Onsager's bound for 35 ions in a round harmonic trap

35 classical point ions move in three dimensions: 2 of kind A (charge q = 1, stiffness s = 1), 3 of kind B (charge q = 1, stiffness s = 3) and 30 of kind C (charge q = 1, stiffness s = 4). A pair at distance r has the energy qq′/r, and the trap gives each particle qsρ²/2, where ρ is its distance from the centre. Enclose the lowest energy E₀.

Bounds are rounded outwards (lower ones down, upper ones up). Percentage gaps come from the printed bounds.

Onsager's idea is to smear each charge over a ball of radius a. By Newton's theorem that can only lower the repulsions, and it adds the self-energy 3q²/(5a). The result is a charged fluid, whose energy is convex in its density, so it can't lie below the fluid's equilibrium.

The fluid. A layer that encloses the charge y balances at ρ³ = y/s, and adds (3/2)(sy²)^(1/3) per unit charge, whose integral is 0.9(sy⁵)^(1/3). Stiffer kinds lie inside, with empty gaps between them.
kind | y | ρ | energy
C | 0 to 30 | 0 to 1.957 | 413.807
B | 30 to 33 | 2.154 to 2.224 | 64.728
A | 33 to 35 | 3.208 to 3.271 | 31.484
The total is 510.019.

Smearing also raises a particle's trap energy by (3/10)qsa². The two costs are least at a³ = q/s, when the ball has the fluid's density, and then total 0.9q²/a. The table uses the unrounded a.
kind | a | cost each | cost in all
A | 1 | 0.9 | 1.800
B | 0.6934 | 1.29802 | 3.894
C | 0.63 | 1.42866 | 42.860
Subtracting 48.554 gives E₀ ≥ 461.46.

The best of 300 numerical descents gives 461.46 ≤ E₀ ≤ 464.82. Its particles lie at these ρ:
kind | fluid | crystal | 2a | median distance to the nearest particle of any kind
A | 3.21–3.27 | 2 at 3.18 | 2.00 | 1.82
B | 2.15–2.22 | 3 at 2.00 | 1.39 | 1.13
C | 0.00–1.96 | 5 at 0.56–0.90, 25 at 1.46–1.61 | 1.26 | 1.03

Overlapping balls account for 3.4% of the gap (uncertified, from unrounded values): 9 BC pairs within 1.32, the closest at 1.11 (0.1%) and 94 CC pairs within 1.26, the closest at 0.99 (3.3%). The rest is the smeared crystal's energy above the fluid's. Relative to the correlation energy, 45.20, by which the crystal undercuts the 510.019 of the fluid, the gap is 7.4%. Other shapes, each at its best size, do no better:
smearing | lower bound | gap
hollow spheres | 459.04 | 13%
Gaussian clouds | 459.81 | 11%
balls of one radius, 0.644 | 461.11 | 8.2%

By the virial theorem the trap holds a third of E₀, so in any ground state its energy is between 153.82 and 154.94.